Lower bounds from smaller clusters, for a biexciton with hole masses 3 and 1 and electron mass 1 in a plane

Four point charges move in a continuous plane, with H = Σ pᵢ²/2mᵢ + Σᵢ<ⱼ qᵢqⱼ/rᵢⱼ and ħ = 1. Particles 1 to 4 have charges +1, +1, −1, −1 and masses 3, 1, 1, 1. E is the bottom of the spectrum, at zero total momentum, with identical particles symmetric in space. Labels such as 13 name groups of particles. Bound E by splitting H.

Bounds are rounded outwards (lower ones down, upper ones up), with each ν in the sums over pairs rounded down. Gaps, and percentages of them, come from the printed numbers.

If H is split into pieces, E is at least the sum of their ground energies. An attraction −g/r with kinetic energy νk²/2, where the momentum k is conjugate to the separation, has the ground energy −2g²/ν. An isolated pair has ν = 1/mᵢ + 1/mⱼ:
attracting pairs | g | ν | energy alone
13, 14 | 1 | 4/3 | −1.5
23, 24 | 1 | 2 | −1

Drop the repulsions (12, 34) and divide each particle's kinetic energy equally among its attractions. Rounded down, the pairs get ν₁₃ = ν₁₄ = 2/3; ν₂₃ = ν₂₄ = 1, so E ≥ −2[2 × 1/(2/3) + 2 × 1/1] = −10.0000. Better, particle 1 gives 0.5 to 13 and 0.5 to 14; 2 gives 0.5 to 23 and 0.5 to 24; 3 gives 0.67 to 13 and 0.33 to 23; 4 gives 0.67 to 14 and 0.33 to 24. Then ν₁₃ = ν₁₄ = 0.8366; ν₂₃ = ν₂₄ = 0.83, and E ≥ −2[2 × 1/0.8366 + 2 × 1/0.83] ≥ −9.6006.

At zero total momentum p₁ can be eliminated, and any combination Σcₙpₙ with cⱼ − cᵢ = 1 (and c₁ = 0) is conjugate to the separation of i and j. A semidefinite program picks
k₁₃ = 0.416p₂ + p₃ + 0.22p₄, ν₁₃ = 1.061
k₁₄ = 0.416p₂ + 0.22p₃ + p₄, ν₁₄ = 1.061
k₂₃ = −0.61p₂ + 0.39p₃ − 0.131p₄, ν₂₃ = 1.298
k₂₄ = −0.61p₂ − 0.131p₃ + 0.39p₄, ν₂₄ = 1.298
To three decimals, Σνk² is 1.333p₂² + 1.332p₃² + 1.332p₄² + 0.667p₂·p₃ + 0.667p₂·p₄ + 0.668p₃·p₄, and twice the kinetic energy is 1.333p₂² + 1.333p₃² + 1.333p₄² + 0.667p₂·p₃ + 0.667p₂·p₄ + 0.667p₃·p₄. Unrounded, the latter minus the former is positive semidefinite. So E ≥ −2[2 × 1/1.061 + 2 × 1/1.298] ≥ −6.8517.

A triple can also keep part of a repulsion. Each takes a positive part of the kinetic form, which fixes its three ν (rounded here, with their shares of the isolated values; the rest of each is spent in triples that lack that pair). Its energy is at least inf (hφ)/φ for its Hamiltonian h and any φ > 0 (Barta). Here log φ is a polynomial of 255 terms in compactified distances, and Bernstein expansions verify the infimum. With optimized shares:
134: potential −0.59/r₁₃ − 0.59/r₁₄ + 0.7/r₃₄, with ν₁₃ = 0.6848 (51%), ν₁₄ = 0.6848 (51%), ν₃₄ = 0.3872 (19%). Its pair 13 alone would have −1.017, and the triple is above −1.06941.
234: potential −0.33/r₂₃ − 0.33/r₂₄ + 0.3/r₃₄, with ν₂₃ = 0.6111 (31%), ν₂₄ = 0.6111 (31%), ν₃₄ = 0.0779 (3.9%). Its pair 23 alone would have −0.3564, and the triple is above −0.46980.
123 (and likewise 124): potential −0.41/r₁₃ − 0.67/r₂₃ + 0.5/r₁₂, with ν₁₃ = 0.6017 (45%), ν₂₃ = 1.1819 (59%), ν₁₂ = 0.2111 (16%). Its pair 23 alone would have −0.7596, and the triple is above −0.84873.
So E ≥ −1.06941 − 0.46980 − 2 × 0.84873 ≥ −3.2367.

From above, 200 correlated Gaussians give E ≤ −2.7516, in ball arithmetic. Relative to that energy:
pieces | E ≥ | gap | seconds
pairs, equal shares | −10.0000 | 263% | –
pairs, tuned shares | −9.6006 | 249% | –
pairs, mixed momenta | −6.8517 | 149% | 0.02
triples | −3.2367 | 18% | 150
Thus −3.2367 ≤ E ≤ −2.7516, from the row for triples. Triples close 88% of the gap that pairs leave.

The rest is uncertified. The triples' own trial energies add up to −3.1869, so up to about 10% of their gap comes from bounding them, and the rest from the splitting. With the repulsions dropped, the best triples would give about −6.56. In the Gaussian state the repulsion is 1.07 (12) and 1.09 (34), or 53% of the pairs' gap of 4.1001. Each triple's mean in that state exceeds its bound. The last column is the loss, relative to |E|, of the best splitting without that triple and its copies.
triple | mean | excess, over all copies | loss without it
134 | −0.93503 | 0.13438 | 16%
234 | −0.36043 | 0.10937 | 5.8%
123 (×2) | −0.72809 | 0.24128 | 53%

The relaxations' optimal ⟨1/r⟩, beside the Gaussian state's:
pairs | coupling | pairs' optimum | triples' optimum | Gaussians
12 | +1 | dropped | 0.96 | 1.07
13, 14 | −1 | 3.77 | 2.3 | 2.23
23, 24 | −1 | 3.08 | 1.8 | 1.61
34 | +1 | dropped | 0.85 | 1.09